Weighted clusters for the spin-1 Heisenberg model in a field on the ruby lattice, J = (1, 0.6), h = 0.8

Spins 1 sit on the infinite ruby lattice (3.4.6.4). Its 2D cell has six sites (A1 to A6), and A4(0,1) is A4 shifted by (0,1) cells. Each cell's twelve bonds form two symmetry classes:
class 1, J₁ = 1: A1–A3, A1–A6, A2–A4, A2–A5, A3–A6, A4–A5 (making triangles)
class 2, J₂ = 0.6: A1–A2, A1–A4(0,1), A2–A3(−1,0), A3–A5(0,1), A4–A6(−1,0), A5–A6 (making hexagons)
H = Σ J Sᵢ·Sⱼ − h Σ Sᶻᵢ counts each bond once, with h = 0.8 and ħ = 1. Bound the ground-state energy per site, e.

Bounds are rounded outwards (lower ones down, upper ones up). Unless stated otherwise, gaps and percentages come from the printed numbers.

Let c₁, c₂ be the means of ⟨S·S⟩ over each class and m that of ⟨Sᶻ⟩ over the sites. Then e = c₁ + 0.6 c₂ − 0.8 m. Let each bond take the field 0.25 |J| from each end. One bond has S·S = −2, −1, 1 at total spin 0, 1, 2, and its lowest levels there are −2, −1.25, 0.5 in class 1; −1.2, −0.75, 0.3 in class 2. Term by term, e ≥ −2 − 1.2 = −3.2000.

Any state bounds e from above. These repeat a unit along the given cell vectors, perhaps with commuting or disjoint gates on top, so that interval arithmetic can evaluate them on the infinite lattice.
optimized unit | repeated by | e ≤
18 unentangled spins | (1,1) (1,−2) | −1.1592
18 spins with 36 commuting gates exp(−iθSᶻSᶻ), one a bond, in local axes | (1,1) (1,−2) | −1.3548
two 9-site clusters | (1,1) (1,−2) | −1.3436
two 9-site clusters joined by six 3-site gates | (1,1) (1,−2) | −1.3904

For Anderson's cluster bound, spread one cell's total couplings, 6 for c₁, 3.6 for c₂ and −4.8 for m, over the matching terms in a cluster, to make an operator W. Averaged over its symmetry copies, ⟨W⟩ = 6e in the ground state, so e ≥ λ/6 for its lowest eigenvalue λ. The weights can be tuned, and other terms added with weights that cancel over equivalent places, since neither changes that average. These are five of 33 clusters tried with tuned weights, each the best trade-off of bound and simplicity in its size range, except IV, picked as a weaker contrast:
I, A1 with its four neighbours: A1, A3, A6, A2, A4(0,1)
II, a square with two of its six neighbours: A1, A2, A5, A6, A3, A4
III, A1 with two of its four neighbours and four further sites: A1, A3, A6, A2(1,0), A4(1,0), A5, A5(0,1)
IV, A1 with two of its four neighbours and four further sites: A1, A3, A6, A5, A5(0,1), A4, A2(0,1)
V, a class-1 triangle with its six neighbours: A1, A3, A6, A2, A5, A2(1,0), A4(1,0), A4(0,1), A5(0,1)

The table has certified lower bounds on e, with the number of free weights in brackets. The gap is from a row's best bound to the best trial state's energy, relative to that energy's magnitude, 1.3904.
cluster | sites | bonds by class | equal weights | tuned weights | added one- and two-site terms | added three-site terms | gap | seconds
I | 5 | 3+2 | −1.8986 | −1.5958 (3) | −1.5687 (12) | −1.5658 (16) | 13% | 0.9
II | 6 | 6+2 | −1.7554 | −1.6899 (2) | −1.6869 (8) | −1.6858 (12) | 21% | 2
III | 7 | 4+4 | −1.8653 | −1.5410 (6) | −1.5332 (36) | −1.5257 (114) | 9.7% | 8
IV | 7 | 5+2 | −2.0118 | −1.7077 (5) | −1.6639 (31) | −1.6522 (95) | 19% | 7
V | 9 | 6+6 | −1.8613 | −1.5220 (2) | −1.5203 (9) | not run | 9.3% | 22
On V, tuned weights close 72% of the gap from −1.8613 and added one- and two-site terms 0.36%. The 5 sites of I beat the 6 of II by 0.12.

Number the sites of V from 1 to 9. Each row's terms share its weight evenly.
for | terms | equal weight | mean in a ground state of that W | tuned weight
c₁ | 1–2, 1–3, 2–3 | 3 | −0.744 | 5.9
c₁ | 4–5, 6–7, 8–9 | 3 | −1.691 | 0.1
c₂ | 1–4, 1–8, 2–6, 2–9, 3–5, 3–7 | 3.6 | −1.073 | 3.6
m | 1, 2, 3 | −1.6 | 0.000 | −3.6
m | 4, 5, 6, 7, 8, 9 | −3.2 | 0.000 | −1.2
Equal weights let c₁ be −1.691 on 4–5 but −0.744 on the equivalent 1–2. Tuning gives these two terms the weights 0.033 and 2.0, and both means become −0.713 in a mixture of the tuned W's lowest states. For total Sᶻ = −1, 0, 1, 2, 3, W's lowest levels are −8.8904, −9.1168, −9.1324, −9.0938, −8.9901, and no other sector goes below the least of them. With these rounded weights, interval Cholesky factorization proves W ≥ −9.1325, so e ≥ −1.5221. The table's −1.5220 comes from a separate certificate, with the weights tuned to seven decimals.

That optimum still tells apart operators that the lattice makes equivalent. Added terms equalize the sets (a) and (b) in turn, each the best of up to four tried, using two of the seven further free weights.
set | added terms | mean just before its turn | weight
(a) | (Sᶻ₁)², (Sᶻ₂)², (Sᶻ₃)² | 0.661 | 1.1
(a) | (Sᶻ₄)², (Sᶻ₅)², (Sᶻ₆)², (Sᶻ₇)², (Sᶻ₈)², (Sᶻ₉)² | 0.621 | −1.1
(b) | (Sᶻ₁)²(Sᶻ₂)², (Sᶻ₁)²(Sᶻ₃)², (Sᶻ₂)²(Sᶻ₃)² | 0.426 | −0.6
(b) | (Sᶻ₄)²(Sᶻ₅)², (Sᶻ₆)²(Sᶻ₇)², (Sᶻ₈)²(Sᶻ₉)² | 0.441 | 0.6
The five earlier weights are now 5.9, 0.1, 3.6, −3.6, −1.2. With this rounding, W ≥ −9.1228, so e ≥ −1.5205, a gain of 0.0016. With unrounded weights, the two steps bring 49% and 51% of the gain. The table's −1.5203 comes from a separate certificate, with all nine free weights tuned to seven decimals.

The best lower bound is the table's entry for V with added one- and two-site terms, whose certificate isn't printed. So −1.5203 ≤ e ≤ −1.3904, which is 0.2312 to 0.3611 below the unentangled state's −1.1592.
uncertified mean | optimum of cluster V | best trial state | difference × coefficient in e
c₁ | −0.7107 | −0.6657 | 0.0450
c₂ | −1.2011 | −1.0442 | 0.0941
m | 0.1111 | 0.1228 | −0.0094
The last column adds up to 0.1297, which differs from cluster V's gap of 0.1299 owing to rounding.

Retuning cluster III, without added terms, at other values of h gives these bounds, beside its uncertified means:
h | e ≥ | c₁ | c₂ | m
0.2 | −1.4953 | −0.75 | −1.24 | 0.03
0.4 | −1.5044 | −0.75 | −1.22 | 0.06
0.6 | −1.5197 | −0.74 | −1.21 | 0.09
1 | −1.5684 | −0.72 | −1.16 | 0.15
1.2 | −1.6017 | −0.70 | −1.14 | 0.18
1.6 | −1.6866 | −0.65 | −1.07 | 0.24
Used as a trial state at another h, the original ground state has energy e + (−m)(h − 0.8), which can't be below that row's bound. Since e ≤ −1.3904, h = 1.6 gives m ≤ (−1.6866 + 1.3904)/(−0.8) ≤ 0.371 and h = 0.2 gives m ≥ (−1.4953 + 1.3904)/0.6 ≥ −0.175.